Stability against breakup of charges (+1, −3, +4, −2) of masses (3, 3, 1, 1) in a plane

Four point charges move in a continuous plane, with H = Σ pᵢ²/2mᵢ + Σᵢ<ⱼ qᵢqⱼ/rᵢⱼ and ħ = 1. Particles 1 to 4 have charges +1, −3, +4, −2 and masses 3, 3, 1, 1. E is the bottom of the spectrum, at zero total momentum. Labels such as 12 name groups of particles. Is there a bound state, and by how much?

All bounds are rounded outwards (lower ones down, upper ones up). Percentages come from the printed numbers and, except the first trial function's, are rounded down.

By the HVZ theorem the continuum starts at the lowest breakup into two fragments. A trial energy proves binding only against lower bounds on those. A fragment with no attraction counts as 0, and a pair with attraction −g/r and ν = 1/mᵢ + 1/mⱼ has −2g²/ν. Triples are bounded below by a verified local energy (Barta) or by their pairs. Upper bounds come from Gaussians or from their own breakups. Rounded outwards:
12: g = 3, ν = 2/3, energy −27
14: g = 2, ν = 4/3, energy −6
23: g = 12, ν = 4/3, energy −216
34: g = 8, ν = 2, energy −64
123: [−216.377, −216.000], not shown to be below its pair 23
124: [−27.045, −27.000], not shown to be below its pair 12
134: [−64.110, −64.000], not shown to be below its pair 34
234: [−226.361, −224.838], at least 4.0% below its pair 23

The breakups are:
fragments | their charges | energy
234 + 1 | −1, +1 | [−226.361, −224.838]
14 + 23 | −1, +1 | −222
123 + 4 | +2, −2 | [−216.377, −216.000]
12 + 34 | −2, +2 | −91
134 + 2 | +3, −3 | [−64.110, −64.000]
124 + 3 | −4, +4 | [−27.045, −27.000]
13 + 24 | +5, −5 | 0
The lowest is 234 + 1. If the lowest breakup has oppositely charged fragments, their 1/r tail binds them. Here every breakup is of that type. So the system is bound whatever a trial function gives.

A first trial function is exp(−Σ aᵢⱼrᵢⱼ²), with a₁₂ = 1.1, a₁₄ = 3.5, a₂₃ = 130, a₃₄ = 0.96 and the rest zero. Its kinetic energy is Σaν ≈ (1.1 × 2/3 + 3.5 × 4/3 + 130 × 4/3 + 0.96 × 2) ≈ 180.7. Each ⟨1/r⟩ is √(2π/Ω), where Ω is the pair's resistance in a network of conductances aᵢⱼ: Ω₁₂ = 0.5408, Ω₁₃ = 0.5423, Ω₁₄ = 0.2493, Ω₂₃ = 0.007666, Ω₂₄ = 0.5587, Ω₃₄ = 0.5582. The potential energy is −3 × 3.409 + 4 × 3.404 − 2 × 5.020 − 12 × 28.63 + 6 × 3.354 − 8 × 3.355 ≈ −356.9. The total, about −176.2, is 22% short of −226.361.

Sums of such Gaussians, with every aᵢⱼ locally optimized as a random search adds terms, under a growing cap on their widths, give in ball arithmetic the upper bounds U. Margins are relative, and rounded down.
Gaussians | U | margin below −226.361 | below −224.838 (no proof) | seconds
1 | −176.6 | −22.0% | −21.5% | 0.02
3 | −220.1 | −2.77% | −2.11% | 0.08
8 | −225.3 | −0.469% | 0.205% | 0.3
20 | −227.943 | 0.698% | 1.38% | 0.9
60 | −228.595 | 0.986% | 1.67% | 2.5
200 | −228.677 | 1.02% | 1.70% | 11

U first passes −226.361 with 20 Gaussians. The system is bound, by at least 2.31. A separate splitting of H into triples gives E ≥ −234.56, so the binding energy is at most 9.73.

In the last trial state (⟨1/r⟩ is rounded so as to raise the energy, and ⟨r⟩ is uncertified):
pairs | qᵢqⱼ | ⟨1/r⟩ | ⟨r⟩ | ⟨r⟩ of the pair alone
12 | −3 | 5.1663 | 0.346 | 0.111
13 | +4 | 4.7152 | 0.349 | –
14 | −2 | 6.0126 | 0.324 | 0.333
23 | −12 | 35.430 | 0.0569 | 0.0556
24 | +6 | 7.0554 | 0.252 | –
34 | −8 | 8.2326 | 0.250 | 0.125